Temple and Schur bounds for Fe₃ as a sulfide-bridged triangle

Sites 1, 2 are Fe²⁺ (s = 2); site 3 is Fe³⁺ (s = 5/2). H = Σ J Sᵢ·Sⱼ over 3 bonds (model values, cm⁻¹):
J = 150 on 1–3
J = 120 on 2–3
J = 100 on 1–2
Bound E(S), the lowest energy of total spin S, and find the ground state's spin.

Bounds are rounded outwards (lower ones down, upper ones up), and the terms of Schur's sum are rounded up. Errors and differences come from the printed numbers.

With S(…) summing spins, H is H₀ = 150 S₁·S₃ + 120 S(1,3)·S₂ plus V = −20 S₁·S₂. If S(1,3) has spin a, H₀ has Kambe's levels ε = 15 a(a+1) + 60 S(S+1) − 1466.25. Also −20 S₁·S₂ ≥ −20×2×2 = −80.

By Weyl, a sector's nth level is at least its nth ε − 80; ρ is this bound for n = 2. Its first Kambe state has ⟨H⟩ = η ≥ E, where each bond of V adds J × projection factors × the dot product of the groups it joins. V's squared elements w to other states follow from 6j symbols, and only nonzero ones are listed. Temple gives E ≥ η − Σw/(ρ − η) if η < ρ. The Schur complement gives E ≥ L if L < ρ and Σ w/(ε − 80 − L) ≤ η − L.

S = 3/2, 4 multiplets: a = 1/2 at ε = −1230, 3/2 at −1185, 5/2 at −1110, 7/2 at −1005.
  η = −1230 − 20×(−4/3)×(−3/2) = −1270, and ρ = −1265.
  To a = 3/2 at −1185: w = 20²×7 = 2800
  Temple: E ≥ −1270 − 2800/5 ≥ −1830.0, worse than Weyl's −1310.
  Schur: L = −1320.5 works, as 2800/55.5 ≤ 50.46 ≤ 50.5. Weyl's −1310 is better.

S = 1/2, 2 multiplets: a = 3/2 at ε = −1365, 5/2 at −1290.
  η = −1365 − 20×(2/15)×(−9/2) = −1353, and ρ = −1370.
  To a = 5/2 at −1290: w = 20²×36/25 = 576
  Temple fails, as η ≥ ρ.
  Schur: L = −1387 works, as 576/17 ≤ 33.89 ≤ 34.

Diagonalization certifies −1295.582 ≤ E(3/2) ≤ −1295.581. Errors from that upper end, relative to η − E ≈ −1270 + 1295.581 = 25.581, with Schur and Ritz keeping the lowest Kambe states exactly:
  Weyl: ≥ −1310 (56%)
  Temple: ≥ −1830.0 (2089%)
  1 state: ≥ −1320.5 (97.4%), ≤ −1270 (100%)
  2 states: ≥ −1297.6 (7.9%), ≤ −1293.9 (6.6%)
  3 states: ≥ −1295.596 (0.059%), ≤ −1295.562 (0.074%)
Second-order perturbation theory, −1270 − 2800/45 ≈ −1332.2, is too low by 143% of η − E.

For other spins Weyl gives E(5/2) ≥ −1010 from a = 1/2, E(7/2) ≥ −545 from a = 3/2, E(9/2) ≥ 70 from a = 5/2, and no less for the rest. So S = 1/2 is lowest, by between −1295.582 + 1353 = 57.418 and −1295.581 + 1387 = 91.419 cm⁻¹.